When does the finite-range well −ln(r)/√r first bind in two dimensions, |m| = 1? Pointwise and averaged bounds

Take H = −∇² − g v(r) (ħ = 1, mass ½) in the continuum in two dimensions, with v(r) = −ln(r)/√r for r < 1 and v = 0 beyond. Bound states with |m| = 1 appear at g = g₁, g₂, …. Write the radial function at zero energy as r f, and bound g₁ by iterating from f₀ = 1 − r²/2. Compare the start 1 − r⁴/3, and the case of |m| = 2.

Bounds are rounded outwards (lower ones down, upper ones up), and Temple's parameter ρ is rounded down. Errors and gaps come from the printed numbers.

Let h = Gf be the bounded solution of −h″ − 3h′/r = v f on r ≤ 1 with h′(1) = −2h(1), which joins on to the radial function 1/r outside. G has a positive kernel and eigenvalues 1/gⱼ, so g₁ lies between the extremes of f/Gf for any positive f (Collatz–Wielandt). Put fₙ₊₁ = Gfₙ.

v f₀ = −ln(r)/√r + r^(3/2) ln(r)/2
f₁ = 89/441 − 80r^(3/2)/441 + 4r^(3/2) ln(r)/21 + 72r^(7/2)/5929 − 2r^(7/2) ln(r)/77
f₀/f₁ has its minimum 1/(89/441) = 441/89 ≈ 4.9551 at r = 0, and has its maximum (1/2)/(193/5929) = 5929/386 ≈ 15.360 at r = 1.
v f₁ = −89 ln(r)/(441√r) + 80r ln(r)/441 − 4r ln²(r)/21 − 72r³ ln(r)/5929 + 2r³ ln²(r)/77
f₂ = 1690804/60031125 − 7120r^(3/2)/194481 + 356r^(3/2) ln(r)/9261 + 5944r³/496125 − 848r³ ln(r)/33075 + 4r³ ln²(r)/315 − 9116r⁵/36315125 + 888r⁵ ln(r)/1037575 − 2r⁵ ln²(r)/2695
f₁/f₂ has its minimum (89/441)/(1690804/60031125) = 12115125/1690804 ≈ 7.1653 at r = 0, and has its maximum (193/5929)/(119296/36315125) = 1182125/119296 ≈ 9.9092 at r = 1. Then f₃ and f₄ are found in the same way, but not written out.

G is symmetric, so aᵢ₊ⱼ = ∫₀¹ r³ v fᵢ fⱼ dr depends only on i + j, and each aₖ/aₖ₊₁ is a Rayleigh quotient above g₁.
a₀ = 4/49 − 4/121 + 1/225 = 70729/1334025 ≈ 0.05301925
a₁ = 356/21609 − 16/2205 − 8/2625 − 178/53361 + 16/7623 + 8/11319 − 4/53361 − 2/56133 ≈ 0.0055300892, a₀/a₁ ≈ 9.587412
a₂ ≈ 0.00061581794, a₁/a₂ ≈ 8.980072
a₃ ≈ 0.000069878148, a₂/a₃ ≈ 8.812740
a₄ ≈ 7.9755485×10⁻⁶, a₃/a₄ ≈ 8.761548

Temple's inequality needs a number ρ ≤ g₂. Here Tr G = ∫₀¹ r v dr/2 = 2/9 ≈ 0.22222, so g₁ ≤ a₁/a₂ ≤ 8.981 gives g₂ ≥ 1/(2/9 − 1/8.981) ≥ 9.01. Likewise Tr G² = 20/1323 ≈ 0.015117 gives g₂ ≥ 19.1. With ρ = 19.1, g₁ ≥ (ρaₖ₊₁ − aₖ)/(ρaₖ₊₂ − aₖ₊₁) if the numerator is positive, and k = 0 gives about 0.0526055/0.00623203. The row for fₙ gives the extremes of fₙ₋₁/fₙ, and then Temple's lower and Rayleigh's upper bound from the unrounded moments up to a₂ₙ, each pair with its relative gap.

iterate | least ratio | greatest | gap/g₁ | Temple | Rayleigh | gap/g₁
f₁ | 4.95 | 15.37 | 119% | 8.44 | 8.99 | 6.3%
f₂ | 7.16 | 9.91 | 31% | 8.718 | 8.762 | 0.50%
f₃ | 8.13 | 9.06 | 11% | 8.7353 | 8.7399 | 0.053%
f₄ | 8.51 | 8.834 | 3.7% | 8.73701 | 8.73751 | 0.0057%

A validated node count gives 8.737216 < g₁ < 8.737217, and g₂ ≈ 26.31. Measured from the middle of that interval, the last step divided the least ratio's error by 2.7 and Rayleigh's by 9.1. Knowing g₂ ≥ 26.3 would raise Temple's bound at f₂ to 8.7359, and cut its error from 0.22% to 0.015%.

Starting instead from f₀ = 1 − r⁴/3:
v f₀ = −ln(r)/√r + r^(7/2) ln(r)/3
f₁ = 236/1089 − 80r^(3/2)/441 + 4r^(3/2) ln(r)/21 + 208r^(11/2)/81675 − 4r^(11/2) ln(r)/495
f₀/f₁ has its minimum 1/(236/1089) = 1089/236 ≈ 4.6144 at r = 0, and has its maximum (2/3)/(1252/33075) = 11025/626 ≈ 17.612 at r = 1. Then f₂ is found in the same way, but not written out.
a₀ = 4/49 − 8/675 + 4/4761 = 1235632/17496675 ≈ 0.07062096
a₁ ≈ 0.007069596, a₀/a₁ ≈ 9.989391
a₂ ≈ 0.0007786569, a₁/a₂ ≈ 9.079218
So a₁/a₂ gives g₁ ≤ 9.08, an error of 3.9% instead of 2.9%, and f₁/f₂ lies between 6.97 and 10.18, a gap of 37% instead of 31%.

For |m| = 2, the radial function is r²f, −h″ − 5h′/r = v f with h′(1) = −4h(1), and aᵢ₊ⱼ = ∫₀¹ r⁵ v fᵢ fⱼ dr. From f₀ = 1 − 2r²/3:
v f₀ = −ln(r)/√r + 2r^(3/2) ln(r)/3
f₁ = 43/441 − 112r^(3/2)/1089 + 4r^(3/2) ln(r)/33 + 352r^(7/2)/33075 − 8r^(7/2) ln(r)/315
f₀/f₁ has its minimum 1/(43/441) = 441/43 ≈ 10.256 at r = 0, and has its maximum (1/3)/(433/81675) = 27225/433 ≈ 62.875 at r = 1.
v f₁ = −43 ln(r)/(441√r) + 112r ln(r)/1089 − 4r ln²(r)/33 − 352r³ ln(r)/33075 + 8r³ ln²(r)/315
f₂ = 36389/6125625 − 688r^(3/2)/68607 + 172r^(3/2) ln(r)/14553 + 14792r³/3361743 − 1664r³ ln(r)/160083 + 4r³ ln²(r)/693 − 4528r⁵/28704375 + 2624r⁵ ln(r)/4465125 − 8r⁵ ln²(r)/14175
f₁/f₂ has its minimum (43/441)/(36389/6125625) = 29266875/1783061 ≈ 16.414 at r = 0, and has its maximum (433/81675)/(1052963/6807529575) = 36090117/1052963 ≈ 34.275 at r = 1.
a₀ = 4/121 − 16/675 + 16/3249 = 421004/29484675 ≈ 0.01427874
a₁ ≈ 0.000447174741, a₀/a₁ ≈ 31.93101
a₂ ≈ 0.0000159061206, a₁/a₂ ≈ 28.11338
a₃ ≈ 5.95497184×10⁻⁷, a₂/a₃ ≈ 26.71066
a₄ ≈ 2.27993493×10⁻⁸, a₃/a₄ ≈ 26.11904
Tr G³ = 2077/30255687 ≈ 0.000068648 and g₁ ≤ a₁/a₂ ≤ 28.12 allow ρ = 34.8. Temple's quotient at f₂ is about (4.81718×10⁻⁶)/(1.97920×10⁻⁷), so the moments give 24.3 ≤ g₁ ≤ 26.12, while f₁/f₂ lies between 16.4 and 34.3. These gaps are 7.1% and 70% of the node count's g₁ ≈ 25.61.